Ground-state bootstrap of three planar rotors with chiral coupling

The angles φⱼ have period 2π, and nⱼ = −i ∂/∂φⱼ has no cut-off. H = n₁² + n₂² + n₃² + V, with
  V = 4 sin(φ₁ − φ₂) + 4 sin(φ₂ − φ₃) − 2 cos 3φ₂.
Bound the ground energy E₀ on both sides.

Bounds are rounded outwards (lower ones down, upper ones up). Gaps and growth factors come from the printed numbers.

The ground state is invariant under (φ₁, φ₂, φ₃) → (−φ₁ + π, −φ₂, −φ₃ + π) and (φ₁, φ₃) → (φ₃ + π, φ₁ + π). For an angle θ, write i[H, θ] = 2κm with [θ, m] = i, and V′ = i[m, V]. The stationarity of m sin tθ is the recursion 2κt⟨m cos tθ m⟩ = ⟨V′ sin tθ⟩ − ½κt³⟨cos tθ⟩. For instance, at t = 1:
  θ = φ₁ − φ₂: κ = 2, m = 0.5n₁ − 0.5n₂, V′ = 4 cos(φ₁ − φ₂) − 2 cos(φ₂ − φ₃) − 3 sin 3φ₂
    ⟨m cos θ m⟩ = −0.25⟨sin(φ₁ − φ₃)⟩ − 0.25⟨cos(φ₁ − φ₂)⟩ + 0.375⟨cos(φ₁ + 2φ₂)⟩ + 0.5⟨sin(2φ₁ − 2φ₂)⟩ − 0.25⟨sin(φ₁ − 2φ₂ + φ₃)⟩ − 0.375⟨cos(φ₁ − 4φ₂)⟩
  θ = 3φ₂: κ = 9, m = (1/3)n₂, V′ = (−4 cos(φ₁ − φ₂) + 4 cos(φ₂ − φ₃) + 6 sin 3φ₂)/3
    ⟨m cos θ m⟩ = (6 − 4⟨sin(φ₁ + 2φ₂)⟩ − 27⟨cos 3φ₂⟩ + 4⟨sin(2φ₂ + φ₃)⟩ + 4⟨sin(φ₁ − 4φ₂)⟩ + 4⟨sin(4φ₂ − φ₃)⟩ − 6⟨cos 6φ₂⟩)/108

For a real periodic F, H is the local energy ε = (H exp F)/exp F plus a positive form in the operators ∂ⱼ − ∂ⱼF. Take
  F = −0.6 sin(φ₁ − φ₂) − 0.6 sin(φ₂ − φ₃) + 0.2 cos 3φ₂
  ∂₁F = −0.6 cos(φ₁ − φ₂)
  ∂₂F = 0.6 cos(φ₁ − φ₂) − 0.6 cos(φ₂ − φ₃) − 0.6 sin 3φ₂
  ∂₃F = 0.6 cos(φ₂ − φ₃)
  ε = −0.9 + 0.36 cos(φ₁ − φ₃) + 2.8 sin(φ₁ − φ₂) + 2.8 sin(φ₂ − φ₃) + 0.36 sin(φ₁ + 2φ₂) − 0.2 cos 3φ₂ − 0.36 sin(2φ₂ + φ₃) − 0.36 cos(2φ₁ − 2φ₂) + 0.36 cos(φ₁ − 2φ₂ + φ₃) − 0.36 cos(2φ₂ − 2φ₃) − 0.36 sin(φ₁ − 4φ₂) − 0.36 sin(4φ₂ − φ₃) + 0.18 cos 6φ₂
A sum of squares proves ε ≥ −6.5, so E₀ ≥ −6.5.

At level L, an operator O combines products of up to L of V's exponentials, and of up to L − 1 with one nⱼ. Every state has ⟨O†O⟩ ≥ 0, and the ground state is stationary and has ⟨O†[H, O]⟩ ≥ 0 too. The least and greatest ⟨H⟩ that they allow bound E₀, by exactly checked semidefinite duals. The gap is from the lower bound to the best trial energy, relative to the energy gained from V, −E₀ ≈ 4.69.

L | operators | lower, from ⟨O†O⟩ alone | lower | upper | gap | seconds
1 | 10 | −5.42 | −5.17 | none | 0.10 | 0.1
2 | 46 | −4.767 | −4.721 | 0.13 | 0.0059 | 0.6
3 | 138 | −4.707 | −4.69425 | −3.78 | 1.5×10⁻⁴ | 29

Trial states give E₀ ≤ −4.26 (a product state) and E₀ ≤ −4.69354 (all |nⱼ| ≤ 9). With constraints left out at level 2:

restriction | lower | distance from the best trial energy grows by
no exponential multiplies an nⱼ | −4.83 | ×5.0
⟨O†[H, O]⟩ ≥ 0 only at level 1, stationarity kept | −4.752 | ×2.1
no product of two exponentials | −4.780 | ×3.1
no new operator uses φ₁ − φ₂ or φ₂ − φ₃ | −5.03 | ×12
no new operator uses 3φ₂ | −4.88 | ×6.8

The constraints bound other means too. The last two columns are uncertified.

mean of | certified at level 2, with ⟨H⟩ ≤ the trial energy | an optimum of ⟨O†O⟩ ≥ 0 at level 1 | product state
sin(φ₁ − φ₂) | [−0.771, −0.752] | −0.77 | −0.74
cos 3φ₂ | [0.249, 0.350] | 0.44 | 0.43
n₁² | [0.477, 0.541] | 0.43 | 0.60
n₁n₂ | [−0.328, −0.273] | −0.20 | 0 within 10⁻⁴

Second-order perturbation theory gives −8.22, which is provably too low. The harmonic approximation min V + ½Σω, with min V ≈ −10 and ω ≈ 2.29, 2.83, 7.40, gives −3.74, which is provably too high.